Two qubits with antisymmetric exchange, and two modes with transverse and bond coupling

With Pauli matrices X, Y, Z and untruncated oscillators a and b, in units of a's quantum,
H = 0.5(Z₁ + Z₂) + 0.25(X₁Z₂ − Z₁X₂) + a†a + b†b + 0.3X₂(a + a†) + 0.25(X₁Z₂ − Z₁X₂)(b + b†).
Bound the ground energy E from below, by sums of squares and by constraints on the ground state's moments.

Bounds are rounded outwards (lower ones down, upper ones up). Gaps and percentages come from the printed numbers, unless stated otherwise.

H is real. A Ritz state with up to 6 quanta gives E ≤ −1.27618798, which is S ≈ 0.158 below the uncoupled level at −1.118. Dropping the squares A†A with A = 0.3X₂ + a and A†A with A = 0.25(X₁Z₂ − Z₁X₂) + b leaves −0.215 + 0.5(Z₁ + Z₂) + 0.25(X₁Z₂ − Z₁X₂) + 0.125Y₁Y₂, so E ≥ −1.3668, a gap of 0.57 S.

Any other squares A†A may be dropped too, if what remains acts on the qubits alone. Letting A combine a, a†, b, b† and qubit operators of the same symmetry gives −1.2817, closing 94% of that gap. Further terms in A, the best pair first, with the runners-up in brackets:
Y₁Y₂b and Y₁Y₂b†: −1.2791, 97% closed (in their place, the pair with iX₁Y₂a would reach about −1.2796 and that with iX₁Y₂b −1.2796).
Z₁X₂b and Z₁X₂b†: −1.2779, 98% closed (in their place, the pair with X₂a would reach about −1.2779 and that with Z₂a −1.2780).
Z₁Z₂a and Z₁Z₂a†: −1.27699, 99% closed (in their place, the pair with Z₂a would reach about −1.27705 and that with X₂a −1.27717).
X₂a and X₂a†: −1.27645, 99.7% closed (in their place, the pair with iY₂a would reach about −1.27657 and that with X₁b −1.27657).

Allowing every A that is linear in the oscillators is the same as minimizing ⟨H⟩ over moments of degree 2 with all ⟨A†A⟩ ≥ 0, and gives −1.2761947. An eigenstate also has ⟨[H, O]⟩ = 0, which that optimum violates. For example, with shares from unrounded bounds:
[H, Z₁X₂a²] = −0.6Z₁a − 2Z₁X₂a² + iZ₁Y₂a² has the mean 3.1e-4. Imposed alone, it closes under 1% of what is left.
[H, X₁X₂a] = −0.3X₁ − 0.5i(Y₁a − Y₂a) − X₁X₂a + i(X₁Y₂a + Y₁X₂a) − 0.5i(Y₁ab + Y₁b†a − Y₂ab − Y₂b†a) has the mean 2.4e-4. Imposed alone, it closes under 1% of what is left.
[H, iY₁X₂a] = −0.3iY₁ − 0.5X₁a + X₁X₂a − Y₁Y₂a − iY₁X₂a − 0.5(X₁ab + X₁b†a) has the mean −2.3e-4. Imposed alone, it closes under 1% of what is left.
A ground state has ⟨O†[H, O]⟩ ≥ 0 as well, since O cannot lower its energy. The cases that limit the fourth moments are
O = a²: ⟨0.6X₂a†²a + 2a†²a²⟩ ≤ 0.
O = ab: ⟨0.3X₂a†b†b + 0.25(X₁Z₂a†b†a − Z₁X₂a†b†a) + 2a†b†ab⟩ ≤ 0.
O = b²: ⟨0.5(X₁Z₂b†²b − Z₁X₂b†²b) + 2b†²b²⟩ ≤ 0.

In the table O runs over the products whose commutator fits the degree, and ⟨Oᵢ†[H, Oⱼ]⟩ is a positive matrix.
constraints | moments | lower bound | gap/S | time
degree 2: squares | 125 | −1.2761947 | 4.3e-5 | 30 ms
and [H, O] | 125 | −1.2761916 | 2.3e-5 | 40 ms
and O†[H, O] | 125 | −1.2761916 | 2.3e-5 | 80 ms
degree 4: squares alone | 571 | −1.2761947 | 4.3e-5 | 0.7 s
and O†[H, O] for O = a², ab, b² | 571 | −1.27618812 | 8.9e-7 | 0.7 s
and [H, O] | 571 | −1.27618806 | 5.1e-7 | 1 s
and O†[H, O] | 571 | −1.27618801 | 1.9e-7 | 2 s
Squares of degree 4 alone gain nothing, as their quartic terms cannot cancel. The solver's residuals are bounded with the ground state's ‖aᵏψ‖ ≤ 0.3ᵏ and ‖bᵏψ‖ ≤ 0.5ᵏ, which follow from taking those powers for O. Maximizing ⟨H⟩ under the last row's constraints gives E ≤ −1.2761879 with no trial state.

With ⟨H⟩ held below the Ritz bound, the sixth row encloses these moments of the equal mixture of ground states:
moment | first row's optimum (uncertified) | proved
⟨Z₁⟩ | −0.815 | [−0.8148, −0.8147]
⟨Z₂⟩ | −0.752 | [−0.7521, −0.7520]
⟨X₁Z₂⟩ | −0.536 | [−0.5359, −0.5358]
⟨Z₁X₂⟩ | 0.601 | [0.6014, 0.6015]
⟨X₂a⟩ | −0.164 | [−0.1642, −0.1641]
⟨X₁Z₂b⟩ | −0.236 | [−0.2365, −0.2364]
⟨Z₁X₂b⟩ | 0.252 | [0.2524, 0.2525]
⟨a²⟩ | 0.049 | [0.0492, 0.0493]
⟨a†a⟩ | 0.033 | [0.0331, 0.0332]